Density-matrix bounds for triplet dibromocarbene (CBr₂) as Br1–C–Br2 bends, (8e, 7o)

The model geometry, chosen for the triplet, is C2v, with these bond lengths in Å: each C–Br 1.82. Angle: Br1–C–Br2 130°. From there the angle Br1–C–Br2 is set to θ = 90°, 105°, 120°, 135°, 150°, 165° and 180°. At each point H is the Coulomb Hamiltonian of 8 electrons in the 7 natural orbitals of a ³B₁ CASSCF/cc-pVDZ solution, with 34 inner orbitals (12 a₁, 5 a₂, 5 b₁, 12 b₂) kept full. This finite model is defined by its integrals in double precision, and its lower bounds say nothing about the continuum.

Orbitals at 135° (C2v labels; main atomic weights):
1 (a₁): in-plane π(C–Br); Br 4p 88%, C 2p 9%
2 (a₁): σ(C–Br); Br 4p 48%, C 2s 44%
3 (b₂): σ(C–Br); Br 4p 60%, C 2p 39%
4 (a₁): on C; C 2p 59%, C 2s 24%
5 (b₁): C 2pπ
6 (a₁): σ*(C–Br); Br 4p 45%, C 2p 25%
7 (b₂): σ*(C–Br); C 2p 51%, Br 4p 38%

E(θ) is H's lowest triplet eigenvalue, in millihartree (mEh) from −5182.525 hartree. The correlation energy will mean its depth below Φ, the high-spin determinant of these orbitals with most weight in that state. How do the lower bounds hold up along this path, and what do they prove about its shape?

Energy bounds are rounded outwards (lower ones down, upper ones up). The gaps and percentages that follow come from the printed numbers.

⟨H⟩ is linear in the one- and two-electron density matrices (the moments), so its minimum under conditions that every state obeys is a lower bound, here certified in interval arithmetic. The minimizing moments are called the optimum. With annihilators a, occupations n = a†a and their total N, ⟨B†B⟩ ≥ 0 for any linear combination B of monomials aa (D), a†a† (Q) or a†a (G). For aaa (T1) or a†aa (T2), the three-electron terms cancel in ⟨B†B + BB†⟩ ≥ 0. With S_z = S = 1, the sum rules are ⟨X(N↑ − 5)⟩ = ⟨X(N↓ − 3)⟩ = ⟨XS₊⟩ = 0 for X = 1 or a†a.

Full CI gives the trial state Ψ (³B₁), which is numerically exact, so the gaps below are the lower bounds' own slack.
θ | natural occupations | weight of Φ | correlation energy | E ≤
90° | 1.99 1.97 1.96 1.00 1.00 0.04 0.03 | 0.96 | 47.2 | 34.276
105° | 1.99 1.97 1.97 1.00 1.00 0.03 0.03 | 0.96 | 46.2 | −24.449
120° | 1.99 1.97 1.97 1.00 1.00 0.03 0.03 | 0.96 | 46.1 | −45.113
135° | 1.99 1.97 1.97 1.00 1.00 0.04 0.03 | 0.96 | 46.8 | −47.247
150° | 1.99 1.97 1.97 1.00 1.00 0.04 0.03 | 0.96 | 48.6 | −38.502
165° | 1.99 1.97 1.96 1.00 1.00 0.05 0.03 | 0.95 | 52.7 | −23.906
180° | 1.99 1.97 1.95 1.00 1.00 0.06 0.03 | 0.94 | 58.7 | −14.270

Lower bounds, with each gap as a share of the correlation energy:
θ | DQ | DQG | DQG+T1 | DQG+T1+T2
90° | −91.9 (267%) | 30.28 (8.5%) | 33.346 (2.0%) | 34.180 (0.20%)
105° | −149.2 (270%) | −28.35 (8.4%) | −25.361 (2.0%) | −24.546 (0.21%)
120° | −169.2 (269%) | −48.99 (8.4%) | −46.045 (2.0%) | −45.210 (0.21%)
135° | −171.4 (265%) | −51.17 (8.4%) | −48.215 (2.1%) | −47.344 (0.21%)
150° | −162.6 (255%) | −42.47 (8.2%) | −39.503 (2.1%) | −38.596 (0.19%)
165° | −146.0 (232%) | −27.78 (7.4%) | −24.913 (1.9%) | −23.993 (0.17%)
180° | −131.0 (199%) | −18.44 (7.1%) | −15.229 (1.6%) | −14.350 (0.14%)
mean seconds | 0.2 | 0.4 | 0.8 | 4.6

Next is the DQG optimum, uncertified. An eigenvalue is the least value of a condition's mean square over B with coefficients of norm 1 (– if above −10⁻⁵).
θ | DQG gap | largest difference from Ψ's occupations | T1 eigenvalue | T2 eigenvalue | gap closed by T1
90° | 3.996 | 0.0051 | −0.0049 | −0.0089 | 77%
105° | 3.901 | 0.0050 | −0.0048 | −0.0086 | 77%
120° | 3.877 | 0.0043 | −0.0043 | −0.0078 | 76%
135° | 3.923 | 0.0044 | −0.0043 | −0.0078 | 75%
150° | 3.968 | 0.0051 | −0.0042 | −0.0081 | 75%
165° | 3.874 | 0.0062 | −0.0044 | −0.0082 | 74%
180° | 4.17 | 0.0088 | −0.0045 | −0.0083 | 77%

At 90°, Ψ has the leading weights |2221100⟩ 0.961, |2111111⟩ 0.0083, |2201120⟩ 0.0069 (digits are occupations of that point's natural orbitals, in order). The DQG optimum violates T1, for example on orbitals 2, 3 [σ(C–Br)], 4 [on C] and 7 [σ*(C–Br)]. Take B₁ = a₃↓a₃↑a₂↓, B₂ = a₇↑a₄↓a₂↓ and B₃ = a₇↓a₇↑a₂↓ (braces are anticommutators).
rounded mean of | Ψ | DQG
{B₁†, B₁} = n₂↓n₃↑n₃↓ + (1−n₂↓)(1−n₃↑)(1−n₃↓) = 1 − n₂↓ − n₃↑ − n₃↓ + n₂↓n₃↑ + n₂↓n₃↓ + n₃↑n₃↓ | 0.9630 | 0.9682
{B₂†, B₂} = n₂↓n₄↓n₇↑ + (1−n₂↓)(1−n₄↓)(1−n₇↑) | 0.0063 | 0.0032
{B₃†, B₃} = n₂↓n₇↑n₇↓ + (1−n₂↓)(1−n₇↑)(1−n₇↓) | 0.0053 | 0.0025
{B₁†, B₂} = [n₂↓ + (1−n₂↓)]a†₃↑a†₃↓a₇↑a₄↓ = a†₃↑a†₃↓a₇↑a₄↓ | −0.0282 | −0.0399
{B₁†, B₃} = [n₂↓ + (1−n₂↓)]a†₃↑a†₃↓a₇↓a₇↑ = a†₃↑a†₃↓a₇↓a₇↑ | −0.0390 | −0.0418
{B₂†, B₃} = −[n₂↓n₇↑ − (1−n₂↓)(1−n₇↑)]a†₄↓a₇↓ = (1 − n₂↓ − n₇↑)a†₄↓a₇↓ | −0.0021 | −0.0022
For B = B₁ + 8B₂ + 9B₃, the last column gives ⟨B†B + BB†⟩ = 0.9682 + 64×0.0032 + 81×0.0025 − 16×0.0399 − 18×0.0418 − 144×0.0022 = −0.3321, against 0.3399 in Ψ. Alone, this 3×3 block, the better of two tried, gives E ≥ 30.36, closing 2.0% of the gap.

At 135°, Ψ has the leading weights |2221100⟩ 0.961, |2111111⟩ 0.0085, |2121110⟩ 0.0049. The DQG optimum violates T1, for example on orbitals 1 [in-plane π(C–Br)], 3 [σ(C–Br)] and 4 [on C]. For B = a₄↓a₃↑a₁↓, {B†, B} = n₁↓n₃↑n₄↓ + (1−n₁↓)(1−n₃↑)(1−n₄↓) = 1 − n₁↓ − n₃↑ − n₄↓ + n₁↓n₃↑ + n₁↓n₄↓ + n₃↑n₄↓ has the mean 0.0006 in Ψ, but −0.0011 in that optimum. Alone, this inequality gives E ≥ −51.14, closing 0.8% of the gap.

That optimum also violates T2, for example on orbitals 2 [σ(C–Br)], 4 [on C], 5 [C 2pπ] and 6 [σ*(C–Br)]. Take B₁ = a†₅↑a₅↓a₂↓, B₂ = a†₂↑a₄↓a₂↓ and B₃ = a†₂↑a₆↓a₂↓.
rounded mean of | Ψ | DQG
{B₁†, B₁} = n₂↓(1−n₅↑)n₅↓ + (1−n₂↓)n₅↑(1−n₅↓) = n₅↑ − n₂↓n₅↑ + n₂↓n₅↓ − n₅↑n₅↓ | 0.0150 | 0.0147
{B₂†, B₂} = (1−n₂↑)n₂↓n₄↓ + n₂↑(1−n₂↓)(1−n₄↓) | 0.0108 | 0.0068
{B₃†, B₃} = (1−n₂↑)n₂↓n₆↓ + n₂↑(1−n₂↓)(1−n₆↓) | 0.0061 | 0.0023
{B₁†, B₂} = [n₂↓ + (1−n₂↓)]a†₂↑a†₅↓a₅↑a₄↓ = a†₂↑a†₅↓a₅↑a₄↓ | −0.0008 | 0.0003
{B₁†, B₃} = −[n₂↓ + (1−n₂↓)]a†₂↑a†₅↓a₆↓a₅↑ = −a†₂↑a†₅↓a₆↓a₅↑ | −0.0051 | −0.0057
{B₂†, B₃} = [(1−n₂↑)n₂↓ − n₂↑(1−n₂↓)]a†₄↓a₆↓ = −(n₂↑ − n₂↓)a†₄↓a₆↓ | −0.0016 | −0.0034
For B = B₁ + B₂ + 2B₃, the last column gives ⟨B†B + BB†⟩ = 0.0147 + 0.0068 + 4×0.0023 + 2×0.0003 − 4×0.0057 − 4×0.0034 = −0.0051, against 0.0218 in Ψ. Alone, this 3×3 block gives E ≥ −51.15, closing 0.5% of the gap.

At 180°, where the DQG gap is largest in mEh, Ψ has the leading weights |2221100⟩ 0.940, |2211110⟩ 0.027, |2111111⟩ 0.010. The DQG optimum violates T2, for example on orbitals 3 [σ(C–Br)], 4, 5 [C 2pπ] and 6 [σ*(C–Br)]. Take B₁ = a†₅↑a₆↓a₅↓, B₂ = a†₄↑a₆↓a₄↓ and B₃ = a†₆↑a₆↓a₃↓.
rounded mean of | Ψ | DQG
{B₁†, B₁} = (1−n₅↑)n₅↓n₆↓ + n₅↑(1−n₅↓)(1−n₆↓) = n₅↑ − n₅↑n₅↓ − n₅↑n₆↓ + n₅↓n₆↓ | 0.9689 | 0.9705
{B₂†, B₂} = (1−n₄↑)n₄↓n₆↓ + n₄↑(1−n₄↓)(1−n₆↓) | 0.9659 | 0.9675
{B₃†, B₃} = n₃↓(1−n₆↑)n₆↓ + (1−n₃↓)n₆↑(1−n₆↓) | 0.0156 | 0.0111
{B₁†, B₂} = [n₆↓ + (1−n₆↓)]a†₄↑a†₅↓a₅↑a₄↓ = a†₄↑a†₅↓a₅↑a₄↓ | 0.0079 | 0.0090
{B₁†, B₃} = −[n₆↓ + (1−n₆↓)]a†₅↓a†₆↑a₅↑a₃↓ = −a†₅↓a†₆↑a₅↑a₃↓ | −0.0812 | −0.0872
{B₂†, B₃} = −[n₆↓ + (1−n₆↓)]a†₄↓a†₆↑a₄↑a₃↓ = −a†₄↓a†₆↑a₄↑a₃↓ | −0.0791 | −0.0846
For B = B₁ + B₂ + 9B₃, the last column gives ⟨B†B + BB†⟩ = 0.9705 + 0.9675 + 81×0.0111 + 2×0.0090 − 18×0.0872 − 18×0.0846 = −0.2373, against 0.3288 in Ψ. Alone, this 3×3 block gives E ≥ −18.32, closing 2.9% of the gap.

That optimum also violates T1, for example on orbitals 1 [π(C–Br)], 3 [σ(C–Br)], 4 [C 2pπ] and 6 [σ*(C–Br)]. Take B₁ = a₄↑a₃↓a₁↓ and B₂ = a₆↑a₄↓a₁↓.
rounded mean of | Ψ | DQG
{B₁†, B₁} = n₁↓n₃↓n₄↑ + (1−n₁↓)(1−n₃↓)(1−n₄↑) = 1 − n₁↓ − n₃↓ − n₄↑ + n₁↓n₃↓ + n₁↓n₄↑ + n₃↓n₄↑ | 0.9624 | 0.9638
{B₂†, B₂} = n₁↓n₄↓n₆↑ + (1−n₁↓)(1−n₄↓)(1−n₆↑) | 0.0067 | 0.0047
{B₁†, B₂} = [n₁↓ + (1−n₁↓)]a†₃↓a†₄↑a₆↑a₄↓ = a†₃↓a†₄↑a₆↑a₄↓ | 0.0791 | 0.0846
In the last column the cross term's size exceeds the Cauchy–Schwarz limit √(0.9638×0.0047) = 0.0673. For B = B₁ − 9B₂, ⟨B†B + BB†⟩ = 0.9638 + 81×0.0047 − 18×0.0846 = −0.1783, against 0.0813 in Ψ. Alone, this 2×2 block gives E ≥ −18.33, closing 2.6% of the gap.

One point's lower bound and another's upper bound enclose E(180°) − E(135°), which the trial energies put at 32.977.
conditions | at least | at most | width over that
DQG | −18.44 − (−47.247) = 28.807 | −14.270 − (−51.17) = 36.9 | 25%
DQG+T1 | −15.229 − (−47.247) = 32.018 | −14.270 − (−48.215) = 33.945 | 5.8%
DQG+T1+T2 | −14.350 − (−47.247) = 32.897 | −14.270 − (−47.344) = 33.074 | 0.54%
DQG+T1 proves that 135° is the lowest of these points in this orbital space, whereas DQG cannot rule out 120°.